Bounds on the lowest ²B₂ and ⁴B₂ levels of three electrons on charges 1, 3/2 and 1 (isosceles triangle with apex angle 90°, R = 1.25 bohr)

Three electrons move in the continuum around fixed point charges: X(1) and X(3) are each a distance R from X(2), at an angle of 90°, where R = 1.25. In atomic units Ĥ = h₁ + h₂ + h₃ + 1/r₁₂ + 1/r₁₃ + 1/r₂₃, with h = −∇²/2 − 1/r_X(1) − (3/2)/r_X(2) − 1/r_X(3). Energies omit the Coulomb energy among the centres, 2·(3/2)/1.25 + 1/1.768 ≈ 2.966. The point group is C2v, with X(1) at (0, 0.88, −0.38), X(2) at (0, 0, 0.51) and X(3) at (0, −0.88, −0.38). In each of the sectors ²B₂ (transforming like y) and ⁴B₂, the levels are E₀ ≤ E₁ ≤ …, with each multiplet counted once. Enclose E₀.

Bounds are rounded outwards (lower ones and ρ down, upper ones up). Percentage gaps come from the printed numbers.

The simplest bound unites the centres. With the hydrogen-like g_A = −∇²/2 − 3.5/r_A, h = (2/7)g_X(1) + (3/7)g_X(2) + (2/7)g_X(3), so dropping the repulsion and filling each g's shells gives at least −13.78125 for doublets (1s² 2s) and −9.1875 for quartets (1s 2s 2p). The states of h below −0.29 are counted by the eigenvalues above 1 of its Birman–Schwinger kernel. Expanding that in 1518 Sturmians, with a bound on the rest, shows that eigenvalue number 31 is at most 0.942, so there are only 30: 13×a₁ + 7×b₂ + 7×b₁ + 3×a₂. Gaussian orbitals |i⟩ approximate those, and 5×a₁ + 2×b₂ + a₂ + 2×b₁ more allow for correlation. Bounds on their residuals prove h ≥ Σ eᵢ|i⟩⟨i| − 0.29(1 − P), where P projects on all 40. These are the main ones used below, with their radius about the centre of charge, their mean inverse distance from each kind of centre (which shows where they sit) and their e:

orbital | √⟨r²⟩ | ⟨1/r_X(1)⟩ | ⟨1/r_X(2)⟩ | e
1a₁ | 1.02 | 0.92 | 1.52 | −2.7880
1b₂ | 1.63 | 0.93 | 0.71 | −1.5888
2a₁ | 1.68 | 0.75 | 0.90 | −1.4726
1b₁ | 2.01 | 0.56 | 0.63 | −1.2071
3a₁ | 2.8 | 0.44 | 0.56 | −1.0063
4a₁ | 3.1 | 0.45 | 0.41 | −0.7322
2b₂ | 3.1 | 0.42 | 0.41 | −0.7176
1a₂ | 3.3 | 0.38 | 0.37 | −0.6722
3b₂ | 3.9 | 0.37 | 0.34 | −0.6667
5a₁ | 3.5 | 0.35 | 0.37 | −0.6523
4b₂ | 6.2 | 0.23 | 0.23 | −0.3973

Without repulsion a configuration has its bare energy, the sum of its e. Bazley's projection restores part of the repulsion: by Cauchy–Schwarz, 1/r₁₂ is at least the operator that is (Q r₁₂ Q)⁻¹ on a set Q of orbital pairs and 0 elsewhere. One use of it is to split Ĥ into pairs, as half the sum of hᵢ + hⱼ + 2/rᵢⱼ. Each term is then above −3.334 (³B₂) as a triplet and −3.941 (¹A₁) as a singlet. That gives (3/4)(−3.334 − 3.941) ≥ −5.457 for doublets, which have on average 3/2 pairs of each kind, and (3/2)(−3.334) ≥ −5.001 for quartets, whose three pairs are all triplets. With the three projected repulsions kept together, a state with an electron outside P is only known to lie above the other two electrons' bound plus that electron's −0.29. That is a ceiling on the bounds, at −4.696 − 0.29 = −4.986 for doublets and −3.830 − 0.29 = −4.120 for quartets. With all pairs in Q, the sectors with the lowest bounds are:

sector | lowest configuration | bare | configurations | E₀ ≥
²B₂ | (1a₁)² 1b₂ | −2.7880 − 2.7880 − 1.5888 = −7.1648 | 5325 | −5.180
²A₁ | (1a₁)² 2a₁ | −2.7880 − 2.7880 − 1.4726 = −7.0486 | 5790 | −5.094
²B₁ | (1a₁)² 1b₁ | −2.7880 − 2.7880 − 1.2071 = −6.7831 | 5325 | −4.988
²A₂ | (1a₁)² 1a₂ | −2.7880 − 2.7880 − 0.6722 = −6.2482 | 4880 | ceiling
⁴B₂ | 1a₁ 1b₂ 2a₁ | −2.7880 − 1.5888 − 1.4726 = −5.8494 | 2487 | −4.337
⁴A₂ | 1a₁ 1b₂ 1b₁ | −2.7880 − 1.5888 − 1.2071 = −5.5839 | 2362 | −4.171
⁴B₁ | 1a₁ 2a₁ 1b₁ | −2.7880 − 1.4726 − 1.2071 = −5.4677 | 2487 | ceiling
⁴A₁ | 1a₁ 2a₁ 3a₁ | −2.7880 − 1.4726 − 1.0063 = −5.2669 | 2544 | ceiling

The next bare energies in ²B₂ are (1a₁)² 2b₂ at −6.2936, (1a₁)² 3b₂ at −6.2427 and (1a₁)² 4b₂ at −5.9733. The next bare energies in ⁴B₂ are 1a₁ 1b₂ 3a₁ at −5.3831, 1a₁ 1b₂ 4a₁ at −5.1090 and 1a₁ 1b₂ 5a₁ at −5.0291. With Q limited to pairs of the lowest orbitals (23 s in all), the ceiling and the first two levels' bounds are:

orbitals | ²B₂ ceiling | E₀ ≥ | E₁ ≥ | ⁴B₂ ceiling | E₀ ≥ | E₁ ≥
2 | −5.083 | −5.511 | −5.460 | −4.551 | −5.348 | −4.979
3 | −5.070 | −5.498 | −5.447 | −4.286 | −4.881 | −4.668
4 | −5.067 | −5.495 | −5.444 | −4.164 | −4.881 | −4.607
6 | −5.050 | −5.477 | −5.426 | −4.155 | −4.517 | −4.508
9 | −5.047 | −5.270 | −5.155 | −4.147 | −4.510 | −4.500
13 | −5.044 | −5.265 | −5.151 | −4.147 | −4.386 | −4.368
30 | −5.036 | −5.254 | ceiling | −4.142 | −4.378 | −4.174
35 | −5.029 | −5.235 | ceiling | −4.138 | −4.362 | −4.167
40 | −4.986 | −5.180 | ceiling | −4.120 | −4.337 | −4.145

For a normalized ψ of K symmetrized correlated Gaussians, λ = ⟨Ĥ⟩ is an upper bound and r = (Ĥ − λ)ψ is the residual. If λ < ρ ≤ E₁, then (Ĥ − E₀)(Ĥ − ρ) ≥ 0, which gives Temple's E₀ ≥ λ − ‖r‖²/(ρ − λ). Even with half its kinetic energy, h is certified to stay above −4. So with T the electrons' kinetic energy and any s > 0, Ĥ + c ≥ (T + s)/2 for c = 12 + s/2. Dividing the product by Ĥ + c discounts the residual's short wavelengths, and gives the weighted bound E₀ ≥ λ − μ(ρ + c)/(ρ − λ) for a certified μ ≥ 2⟨r|(T + s)⁻¹|r⟩. Both norms are rounded up far enough to cover the rounding of λ.

²B₂ has ρ = −4.986, s = 2 and c = 13:

K | λ | ‖r‖² | μ | Temple's bound | weighted bound | seconds
4 | −5.039 | 2.84 | 0.152 | −58.7 | −28.023 | 0.2
8 | −5.087 | 2.04 | 0.0657 | −25.3 | −10.301 | 0.4
16 | −5.109 | 1.31 | 0.0311 | −15.8 | −7.136 | 1.2
32 | −5.120 | 0.880 | 0.0118 | −11.69 | −5.826 | 4.3
64 | −5.124 | 0.497 | 0.00320 | −8.73 | −5.310 | 14
128 | −5.1259 | 0.260 | 0.000948 | −6.99 | −5.1803 | 48
256 | −5.1262 | 0.132 | 0.000220 | −6.068 | −5.1388 | 200

In the last row ρ − λ = 0.1402, so the weighted bound subtracts 0.000220·8.014/0.1402 ≤ 0.0126.

⁴B₂ has ρ = −4.145, s = 2 and c = 13:

K | λ | ‖r‖² | μ | Temple's bound | weighted bound | seconds
4 | −4.215 | 2.40 | 0.150 | −38.6 | −23.190 | 0.2
8 | −4.267 | 1.90 | 0.0811 | −19.9 | −10.154 | 0.4
16 | −4.300 | 1.24 | 0.0338 | −12.30 | −6.231 | 1.2
32 | −4.312 | 0.839 | 0.0139 | −9.34 | −5.050 | 3.6
64 | −4.318 | 0.484 | 0.00382 | −7.12 | −4.514 | 15
128 | −4.3196 | 0.269 | 0.00108 | −5.87 | −4.3744 | 45
256 | −4.3200 | 0.150 | 0.000254 | −5.178 | −4.3329 | 180

In the last row ρ − λ = 0.1750, so the weighted bound subtracts 0.000254·8.855/0.1750 ≤ 0.0129.

Here are the lower bounds together. In brackets is each one's gap to the best upper bound, relative to the ionization energy (the ion's ground energy, from a separate trial function, less this level's upper bound: −4.657 + 5.126 = 0.469 for ²B₂) and the mean electron repulsion (1.363 for ⁴B₂).

method | ²B₂ | ⁴B₂
united centres | −13.782 (1846%) | −9.188 (357%)
bare | −7.1648 (435%) | −5.8494 (112%)
pairs | −5.457 (71%) | −5.001 (50%)
Bazley, 40 orbitals | −5.180 (11%) | −4.337 (1.2%)
Temple | −6.068 (201%) | −5.178 (63%)
weighted | −5.1388 (2.7%) | −4.3329 (0.95%)
E₀ ∈ | [−5.1388, −5.1262] | [−4.3329, −4.3200]

⁴B₂ − ²B₂ is in [0.7933, 0.8188], and the first row whose bound on ⁴B₂ proves that order is "pairs". Adding at most 2.966 for the centres puts ²B₂ below −2.160, at least 0.035 below separated centres with one 1s electron on a charge 3/2, one 1s electron on a charge 1 and one 1s electron on another charge 1 (−9/8 − 1/2 − 1/2 = −2.125), which is not the only way to break up. Adding at least 2.965 for the centres puts ⁴B₂ above −1.368, at least 0.757 above separated centres with one 1s electron on a charge 3/2, one 1s electron on a charge 1 and one 1s electron on another charge 1. The lowest doublet is ²B₂, as the same methods give ²A₁ ≥ −5.094, ²B₁ ≥ −4.988 and at least −4.986 in every other sector. The lowest quartet is ⁴B₂, as the same methods give ⁴A₂ ≥ −4.171 and at least −4.120 in every other sector. The last trial functions have these means, which are not bounds (Σ runs over the electrons or their pairs, and equivalent centres are averaged):

state | kinetic energy | r₁₂ | Σ1/rᵢⱼ | Σ1/r_X(1) | Σ1/r_X(2)
²B₂ | 2.822 | 2.23 | 1.763 | 2.478 | 3.170
⁴B₂ | 3.018 | 2.61 | 1.363 | 2.291 | 2.746